Exactly solvable pieces for the spin-2 Heisenberg model on a bond-depleted face-centred cubic lattice, J = (1, 1/2)

Spins 2 sit on an infinite face-centred cubic lattice with 1/4 of its bonds removed. Its 3D cell has four sites (A1 to A4), and A2(−1,0,0) is A2 shifted by (−1,0,0) cells. Each cell's 18 bonds form two symmetry classes:
class 1, J₁ = 1: A1–A2, A1–A3, A1–A4, A2–A3, A2–A4, A3–A4 (making tetrahedra)
class 2, J₂ = 1/2: A1–A2(−1,0,0), A1–A2(0,0,1), A1–A3(0,1,0), A1–A3(0,0,1), A1–A4(−1,0,0), A1–A4(0,1,0), A2–A3(1,0,0), A2–A3(0,1,0), A2–A4(0,1,0), A2–A4(0,0,−1), A3–A4(−1,0,0), A3–A4(0,0,−1) (making a connected net)
H = Σ J Sᵢ·Sⱼ counts each bond once, with ħ = 1. Bound the ground-state energy per site, e.

Decimal bounds are rounded outwards (lower ones down, upper ones up). Gaps and percentages come from the printed numbers.

Let cₖ be the mean of ⟨S·S⟩ over class k. The classes have 3/2 and 3 bonds per site, so e = (3/2)c₁ + (3/2)c₂. An operator inequality on a small piece, averaged over its symmetry copies, constrains c₁ and c₂ in any state. Minimizing e under such constraints gives a lower bound. A piece's sites are numbered as listed, and a sum of spins shares its letter with its quantum number.

Single bonds allow −6 ≤ c₁, c₂ ≤ 4, so e ≥ −18, with the optimum c = (−6, −6).

Stars.
(a) On the four-arm star {A1, A2, A3, A4, A2(−1,0,0)}, K = S₂+S₃+S₄+S₅ and T = S₁+K give S₁·K = (1/2)T(T+1) − (1/2)K(K+1) − 3, with minimum −18 at (K, T) = (8, 6) (next −16 at (7, 5), then −14 at (6, 4)). Its bonds 1–2, 1–3, 1–4 (class 1) and 1–5 (class 2) give 3c₁ + c₂ ≥ −18, which the last optimum's −24 violates.
(b) On the nine-arm star {A1, A2, A3, A4, A2(−1,0,0), A2(0,0,1), A3(0,1,0), A3(0,0,1), A4(−1,0,0), A4(0,1,0)}, K = S₂+…+S₁₀ and T = S₁+K give S₁·K = (1/2)T(T+1) − (1/2)K(K+1) − 3, with minimum −38 at (K, T) = (18, 16) (next −36 at (17, 15), then −34 at (16, 14)). Its bonds 1–2, 1–3, 1–4 (class 1) and 1–5, 1–6, 1–7, 1–8, 1–9, 1–10 (class 2) give 3c₁ + 6c₂ ≥ −38, which the last optimum's −54 violates.
By (a) and (b), e = (3/10)(3c₁ + c₂) + (1/5)(3c₁ + 6c₂) ≥ −27/5 − 38/5 = −13, now at c = (−14/3, −4).

Simplices.
(c) On the tetrahedron {A1, A3, A2(−1,0,0), A4(−1,0,0)}, T = S₁+S₂+S₃+S₄ gives S₁·S₂ + S₁·S₃ + S₁·S₄ + S₂·S₃ + S₂·S₄ + S₃·S₄ = (1/2)T(T+1) − 12, with minimum −12 at T = 0 (next −11 at 1, then −9 at 2). Its bonds 1–2, 3–4 (class 1) and 1–3, 1–4, 2–3, 2–4 (class 2) give 2c₁ + 4c₂ ≥ −12, which the last optimum's −76/3 violates.
(d) The tetrahedron {A1, A2, A3, A4} has the levels of (c). Its six bonds of class 1 give 6c₁ ≥ −12, which the last optimum's −28 violates.
By (c) and (d), e = (3/8)(2c₁ + 4c₂) + (1/8)(6c₁) ≥ −9/2 − 3/2 = −6, now at c = (−2, −2).

Complete multipartite pieces gain nothing, as c = (−2, −2) still satisfies all 5 inequalities kept for these pieces, which aren't listed here.

Pieces with weighted inner bonds.
(e) On the 6-site piece {A1, A2, A3, A4, A3(0,1,0), A4(0,1,0)}, K = S₁+S₂, L = S₃+S₄, M = S₅+S₆, N = L+M and T = K+N give 11K·N + 14S₅·S₆ + 14S₃·S₄ + 14S₁·S₂ = (11/2)T(T+1) − (11/2)N(N+1) + 7M(M+1) + 7L(L+1) + (3/2)K(K+1) − 252, with minimum −252 at (K, L, M, N, T) = (0, 0, 0, 0, 0) and (4, 3, 3, 6, 2) (next −250 at (4, 2, 3, 5, 1)), up to swapping like groups of sites. Its seven class-1 and four class-2 bonds, counted with their weights, give 86c₁ + 44c₂ ≥ −252, which the last optimum's −260 violates.
By (c) and (e), e = (63/256)(2c₁ + 4c₂) + (3/256)(86c₁ + 44c₂) ≥ −189/64 − 189/64 = −189/32, now at c = (−15/8, −33/16).

Trial states give upper bounds.
Put A3 and A4 down and A1 and A2 up in every cell. Then 4 of 6 and 8 of 12 bonds are antiparallel, so c = (−4/3, −4/3) and e ≤ −4.
On each antiparallel bond, with i up and j down, now apply exp(−2iθ SˣᵢSʸⱼ), and write s = sin θ, u = cos θ. These gates commute, and a partner of spin S shortens a site's mean spin by u^(2S). Summing 2S over a site's partners gives m = 24. With g = uᵐ⁻¹, a gated bond's ⟨S·S⟩ is multiplied by gᵢgⱼ + s(gᵢ + gⱼ), and any other's by u^(2S) for each partner that its ends don't share:
  c₁ = (4/3)u¹⁶ − (8/3)u⁴⁶ − (16/3)su²³
  c₂ = (4/3)u³² − (8/3)u⁴⁶ − (16/3)su²³
At s = 0.06, c ≈ (−1.4660, −1.5028) and e ≤ −4.4532.

Each row keeps the pieces above it, except in the last column. Gaps run from the exact fractions above to the −4.4532 of the gated state, relative to its magnitude.
pieces added | inequalities kept for these pieces (the strongest for each left side) | e ≥ | gap | e ≥ from these and single bonds
single bonds | 4 | −18.0000 | 304% | −18.0000
stars | 7 | −13.0000 | 192% | −13.0000
simplices | 2 | −6.0000 | 35% | −6.0000
complete multipartite pieces | 5 | −6.0000 | 35% | −13.5000
pieces with weighted inner bonds | 148 | −5.9063 | 33% | −5.9063
The last column also rests on:
  4c₁ + 4c₂ ≥ −36, from equal weights on the complete bipartite graph of 2 + 4 sites {A1, A2, A3, A4, A3(0,1,0), A4(0,1,0)}
  5c₁ + 10c₂ ≥ −30, from weights 3 (2–3, 2–4, 3–4) and 2 (1–2, 1–3, 1–4) on the tetrahedron {A1, A2, A3(0,1,0), A4(0,1,0)}
  for complete multipartite pieces, e = (3/8)(4c₁ + 4c₂) ≥ −27/2
  for pieces with weighted inner bonds, e = (63/640)(5c₁ + 10c₂) + (3/256)(86c₁ + 44c₂) ≥ −189/64 − 189/64 = −189/32
Of the inequalities kept in all rows together, 155 aren't printed above, as no bound in the table needs them.

So −5.9063 ≤ e ≤ −4.4532. The gated state leaves slack 3.0568 in (c) and 59.8008 in (e). Multiplied by 63/256 and 3/256, that is 52% and 48% of the gap of 1.4531. With e ≤ −4.4532, single bonds and the lettered inequalities force −2.000 ≤ c₁ ≤ 0.063; −3.032 ≤ c₂ ≤ −0.968.

Varying J₂ alone also uses:
  3c₁ + 12c₂ ≥ −40, from weights 2 (1–2, 1–3, 1–4, 1–5, 1–6, 1–7) and 1 (2–3, 4–5, 6–7) on the three-triangle windmill {A1, A2(−1,0,0), A4(−1,0,0), A2(0,0,1), A3(0,0,1), A3(0,1,0), A4(0,1,0)}
The bound is then a broken line:
J₂ | optimal c | e ≥
0 to 11/43 | (−2, −20/11) | −3 − (60/11)J₂
11/43 to 1 | (−15/8, −33/16) | −45/16 − (99/16)J₂
1 to 2 | (4/3, −11/3) | 2 − 11J₂